Three charges in a plane: bounding the mean inverse distance between particles 1 and 2 from both sides by a moment bootstrap

Particles 1, 2 and 3 move in the xy plane with masses 1, 10 and 2 and charges −1, −1 and 4, and their centre of mass is at rest. The distances of 1 and 2 from 3 are a and b, and from each other u. Throughout, ∇² stands for Σ∇ᵢ²/mᵢ and ∇f·∇g for Σ∇ᵢf·∇ᵢg/mᵢ, summed over the moving particles. E is the ground-state energy. In units with ħ = 1, in which the Coulomb energy of unit charges at unit distance is 1,
  H = −∇²/2 + V, with V = −4/a − 4/b + 1/u.
Take it as known from a trial state that E ≤ −68.738. The trial state's other means are not bounds, however. The task is to bound the mean inverse distance between particles 1 and 2 in the exact state, without a basis set.

The configurations are |a − b| ≤ u ≤ a + b. The cosines of the triangle's angles at 1, 2 and 3 are c₁ = (a² + u² − b²)/(2au), c₂ = (b² + u² − a²)/(2bu) and c = (a² + b² − u²)/(2ab). The lowest state is unique and has no nodes, so it is a function of a, b and u. With Δ = ∇²,
  |∇a|² = 3/2, |∇b|² = 3/5, |∇u|² = 11/10, ∇a·∇b = c/2, ∇a·∇u = c₁, ∇b·∇u = c₂/10, Δa = 3/(2a), Δb = 3/(5b), Δu = 11/(10u).
The quantity to bound is the mean of O = 1/u. In the trial state, which comes from a large variational calculation, this mean is about 8.7 (computed).

Let ψ be the lowest state, ⟨X⟩ the mean of X with weight |ψ|², and g = ∇ ln ψ. For any function f, ⟨f(H − E)⟩ = 0, which after integrating by parts reads
  ⟨f|g|²/2 + f(V − E) − Δf/4⟩ = 0.
For any vector field Y, integrating by parts gives
  ⟨Y·g + div Y/2⟩ = 0,
where div(h∇v) = ∇h·∇v + hΔv. Here Y and ∇f must stay bounded near the charges, have no jumps, and grow at most like a power, so that no boundary term is left. The bootstrap keeps a few of these identities, forgets that they come from a wave function, and allows any probability distribution of the configuration and of g that satisfies them. The bound is the most extreme mean of any allowed distribution. An identity that this distribution already satisfies can't improve it alone. One that it violates may not either, if other distributions tie with it. To prove a bound, add the identities with multipliers, so that f and Y become sums, and κ multiplies the virial theorem, ⟨|g|²/2 − V′/2⟩ = 0, where V′ is the derivative of V with respect to a dilation, which multiplies each term by its degree in length. Completing the square in g gives
  ⟨f(V − E) − κV′/2 − Δf/4 + div Y/2 − |Y|²/(2(f + κ))⟩ ≤ 0, provided that f ≥ 0 and f + κ ≥ 0.
As f ≥ 0, this stays true with E raised to −68.738. Call the function in these brackets U. Then if O + U ≥ C everywhere, ⟨O⟩ ≥ C, and if O − U ≤ C everywhere, ⟨O⟩ ≤ C. “Proved” means that this was verified rigorously for all configurations by Bernstein subdivision. Proved bounds are rounded outwards. Limits are for ε → 0⁺, and a vanishing probability can still add to a mean that is large there. The distributions are rounded, so they meet even the kept identities only to within about 3% of their terms.

Each round scans a list of 26 simple identities (27 for the upper bound) for single additions, taking each f with its matching Y. It also looks for groups, by adding all the identities up to some degree and, if they gain, dropping the least useful in turn. It sets aside additions that gain too little, are numerically doubtful, or would bring more than 8 new identities or 18 in all. Of the rest it keeps the one with the largest estimate of ln(old gap/new gap)/(n + 1), even if another has a better bound. Here n is the number of identities added, and the gap is to the trial state's mean of O. Any other additions shown are picked afterwards, and only if their bounds are worse and don't nearly tie. The tests on the distributions also come afterwards, and play no part in the choice.

First the lower bound. Start with (1), (2) and (3):
  (1) f = 1: ⟨|g|²⟩/2 − 4⟨1/a⟩ − 4⟨1/b⟩ + ⟨1/u⟩ − E = 0.
  (2) Y = ∇a: ⟨∇a·g⟩ + 3⟨1/a⟩/4 = 0.
  (3) Y = ∇b: ⟨∇b·g⟩ + 3⟨1/b⟩/10 = 0.
These alone give nothing beyond the range of O itself (computed).

Round 1. Some of the candidate identities:
  (4) f = b: ⟨b|g|²⟩/2 − 3⟨1/b⟩/20 − 4 − 4⟨b/a⟩ + ⟨b/u⟩ − E⟨b⟩ = 0.
  (5) Y = b∇a: ⟨b∇a·g⟩ + 3⟨b/a⟩/4 + ⟨c⟩/4 = 0.
  (6) f = a: ⟨a|g|²⟩/2 − 3⟨1/a⟩/8 − 4 − 4⟨a/b⟩ + ⟨a/u⟩ − E⟨a⟩ = 0.
  (7) Y = a∇b: ⟨a∇b·g⟩ + 3⟨a/b⟩/10 + ⟨c⟩/4 = 0.
  (8) The virial theorem, from ⟨[H, G]⟩ = 0 for the generator G of dilations: ⟨|g|²⟩/2 − 2⟨1/a⟩ − 2⟨1/b⟩ + ⟨1/u⟩/2 = 0.
  (9) Y = ∇u: ⟨∇u·g⟩ + 11⟨1/u⟩/20 = 0.
  (10) Y = b∇b: ⟨b∇b·g⟩ + 3/5 = 0.
Adding identities to those kept so far would give (computed):
  (4), (5), (6) and (7): ⟨O⟩ ≥ 3.2
  (8): no gain (meaning under about 1% of what is left to gain)
  (9): no gain
  (4), (5) and (10): no gain
Keep (4), (5), (6) and (7). With f = 0.009 + 0.5a + 0.16b and Y = (0.3 + 1.5b)∇a + (0.2 + 7a)∇b, ⟨O⟩ ≥ 3 is proved.
The allowed distribution with the smallest ⟨O⟩ is about this one (computed), which no wave function has:
  probability 0.748 at a = 0.35, b = 0.035, u = 0.327 (47° apart as seen from 3), with g = −1.9∇a − 14∇b
  probability 0.24 at a = 0.053, b = 0.216, u = 0.269 (in line on opposite sides of 3), with g = −8.91∇a − 8.15∇b
  probability 0.012 at a = 0.08, b = 0.44, u = 0.36 (in line on the same side of 3), with g = −8.04∇a − 6.37∇b
  probability 3.9ε² at a = ε², b = ε + ε², u = ε (both at 3, in line on the same side of 3), with g = −33.3∇a − 22.2∇b
  probability 0.26ε² at a = ε + ε², b = ε², u = ε (both at 3, in line on the same side of 3), with g = −33.3∇a − 22.2∇b
  probability 0.011ε² at a = 1/ε, b = 1/ε² + 1/ε, u = 1/ε² (both far away, in line on the same side of 3), with g = −9.38∇a

Round 2. Some of the candidate identities, tested on this distribution with E = −68.738:
  (9) as above.
    Here the left side is −3.01 + 1.77 ≈ −1.24.
  (11) f = u: ⟨u|g|²⟩/2 − 11⟨1/u⟩/40 + 1 − 4⟨u/a⟩ − 4⟨u/b⟩ − E⟨u⟩ = 0.
    Here the left side is 21.2 − 0.9 + 1.0 − 7.9 − 29.2 + 22.3 ≈ 6.5.
  (12) Y = u∇a: ⟨u∇a·g⟩ + 3⟨u/a⟩/4 + ⟨c₁⟩/2 = 0.
    Here the left side is −2.69 + 1.48 + 0.49 ≈ −0.72.
  (13) Y = u∇b: ⟨u∇b·g⟩ + 3⟨u/b⟩/10 + ⟨c₂⟩/20 = 0.
    Here the left side is −2.33 + 2.19 − 0.01 ≈ −0.15.
  (14) Y = u∇u: ⟨u∇u·g⟩ + 11/10 = 0.
    Here the left side is −0.74 + 1.10 ≈ 0.36.
  (15) Y = a∇u: ⟨a∇u·g⟩ + 11⟨a/u⟩/20 + ⟨c₁⟩/2 = 0.
    Here the left side is −0.383 + 0.468 + 0.487 ≈ 0.572.
  (16) Y = a∇a: ⟨a∇a·g⟩ + 3/2 = 0.
    Here the left side is −2.14 + 1.50 ≈ −0.64.
  (10) as above.
    Here the left side is −0.353 + 0.600 ≈ 0.247.
Adding identities to those kept so far would give (computed):
  (9): no gain
  (9), (11), (12), (13), (14), (15) and (16): ⟨O⟩ ≥ 6.9
  (10): no gain
  (14): no gain
Keep (9), (11), (12), (13), (14), (15) and (16). Leaving one of them out would give, for example (computed):
  (9), (11), (12), (13), (14) and (15) alone: ⟨O⟩ ≥ 6.2
  (9), (11), (12), (13), (14) and (16) alone: ⟨O⟩ ≥ 6.5
With f = 0.003 + 0.69a + 0.363b + 2.01u and Y = (0.4 − 4a + 5.7b + 7u)∇a + (0.3 + 14a + 22u)∇b + (−0.57 − 1.8a + 12u)∇u, ⟨O⟩ ≥ 6.79 is proved.
One more round was tried, but did not end in a better proved bound.

Now the upper bound. Start with (1), (2) and (3).
With f = 1 and Y = 5.4∇a + 13.4∇b, ⟨O⟩ ≤ 44 is proved.
The allowed distribution with the largest ⟨O⟩ is about this one (computed), which no wave function has:
  probability 1 at a = 0.1, b = 0.2, u = 0.1 (in line on the same side of 3), with g = −5.4∇a − 13.4∇b
  probability 31ε at a = 0.1 + ε, b = 0.1, u = ε (particles 1 and 2 together), with g = −5.4∇a − 13.4∇b
  probability 31ε at a = 0.1 + ε, b = ε, u = 0.1 (particle 2 at 3, in line on the same side of 3), with g = −5.4∇a − 13.4∇b
  probability 9.6ε at a = ε, b = 0.1 + ε, u = 0.1 (particle 1 at 3, in line on the same side of 3), with g = −5.4∇a − 13.4∇b

Round 1. Some of the candidate identities, tested on this distribution with E = −68.738:
  (8) as above.
    Here the left side is 112 − 39 − 72 + 21 ≈ 22.
  (9) as above.
    Here the left side is 4.1 + 22.6 ≈ 26.7.
  (4) as above.
    Here the left side is 22.4 − 5.4 − 4.0 − 11.8 + 5.1 + 13.7 ≈ 20.0.
  (5) as above.
    Here the left side is −2.96 + 2.22 + 0.25 ≈ −0.49.
  (10) as above.
    Here the left side is −2.15 + 0.60 ≈ −1.55.
  (6) as above.
    Here the left side is 11.2 − 7.4 − 4.0 − 14.4 + 4.1 + 6.9 ≈ −3.6.
  (16) as above.
    Here the left side is −1.48 + 1.50 ≈ 0.02.
  (7) as above.
    Here the left side is −1.07 + 1.08 + 0.25 ≈ 0.26.
Adding identities to those kept so far would give (computed):
  (8): ⟨O⟩ ≤ 37
  (9): ⟨O⟩ ≤ 20
  (4), (5) and (10): no gain
  (6), (7) and (16): no gain
Keep (9). With f = 0.232 and Y = 1.24∇a + 3.1∇b + 1.4∇u, ⟨O⟩ ≤ 20 is proved.
The allowed distribution with the largest ⟨O⟩ is about this one (computed), which no wave function has:
  probability 1 at a = 0.2, b = 0.1, u = 0.1 (in line on the same side of 3), with g = −5.34∇a − 13.4∇b − 6.03∇u
  probability 23ε at a = 0.1 + ε, b = ε, u = 0.1 (particle 2 at 3, in line on the same side of 3), with g = −5.34∇a − 13.4∇b − 6.03∇u
  probability 23ε at a = ε, b = 0.1 + ε, u = 0.1 (particle 1 at 3, in line on the same side of 3), with g = −5.34∇a − 13.4∇b − 6.03∇u
  probability 9.8ε at a = 0.1 + ε, b = 0.1, u = ε (particles 1 and 2 together), with g = −5.34∇a − 13.4∇b − 6.03∇u

Round 2. Some of the candidate identities, tested on this distribution with E = −68.738:
  (6) as above.
    Here the left side is 31.0 − 10.5 − 4.0 − 17.2 + 3.0 + 13.7 ≈ 16.0.
  (16) as above.
    Here the left side is −4.15 + 1.50 ≈ −2.65.
  (7) as above.
    Here the left side is −2.02 + 1.29 + 0.25 ≈ −0.48.
  (8) as above.
    Here the left side is 155 − 56 − 66 + 10 ≈ 43.
  (4) as above.
    Here the left side is 15.5 − 5.0 − 4.0 − 11.2 + 2.0 + 6.9 ≈ 4.2.
  (5) as above.
    Here the left side is −2.07 + 2.10 + 0.25 ≈ 0.28.
  (10) as above.
    Here the left side is −1.01 + 0.60 ≈ −0.41.
  (17) f = ab: ⟨ab|g|²⟩/2 − 3⟨a/b⟩/20 − 3⟨b/a⟩/8 − 4⟨a⟩ + ⟨ab/u⟩ − 4⟨b⟩ − ⟨c⟩/4 − E⟨ab⟩ = 0.
    Here the left side is 3.10 − 0.65 − 1.05 − 0.80 + 0.30 − 0.40 − 0.25 + 1.37 ≈ 1.62.
  (18) Y = ab∇a: ⟨ab∇a·g⟩ + 3⟨b⟩/2 + ⟨ac⟩/4 = 0.
    Here the left side is −0.415 + 0.150 + 0.050 ≈ −0.215.
  (19) Y = ab∇b: ⟨ab∇b·g⟩ + 3⟨a⟩/5 + ⟨bc⟩/4 = 0.
    Here the left side is −0.202 + 0.120 + 0.025 ≈ −0.057.
Adding identities to those kept so far would give (computed):
  (6), (7) and (16): no gain
  (8): ⟨O⟩ ≤ 15.4
  (4), (5) and (10): no gain
  (17), (18) and (19): no gain
Keep (8). With f = 0.08, Y = 0.96∇a + 2.4∇b + 1.5∇u and κ = 0.2, ⟨O⟩ ≤ 15.6 is proved.

Round 3. Adding identities to those kept so far would give (computed):
  (6), (7) and (16): ⟨O⟩ ≤ 15.1
  (11), (12) and (13): no gain
  (4), (5), (6), (7), (10), (11) and (13): ⟨O⟩ ≤ 12.0
  (4), (5) and (10): ⟨O⟩ ≤ 15.2
Keep (4), (5), (6), (7), (10), (11) and (13). Leaving one of them out would give, for example (computed):
  (4), (5), (7), (10), (11) and (13) alone: ⟨O⟩ ≤ 14.9
  (4), (5), (6), (10), (11) and (13) alone: ⟨O⟩ ≤ 14.9
With f = 0.046 + 0.97a + 1.14b − 0.97u, Y = (1.46 + b)∇a + (2.9 + 15a + 16b − 15u)∇b + 1.13∇u and κ = 0.25, ⟨O⟩ ≤ 12.3 is proved.
One more round was tried, but did not end in a better proved bound.

Together, 6.79 ≤ ⟨O⟩ ≤ 12.3.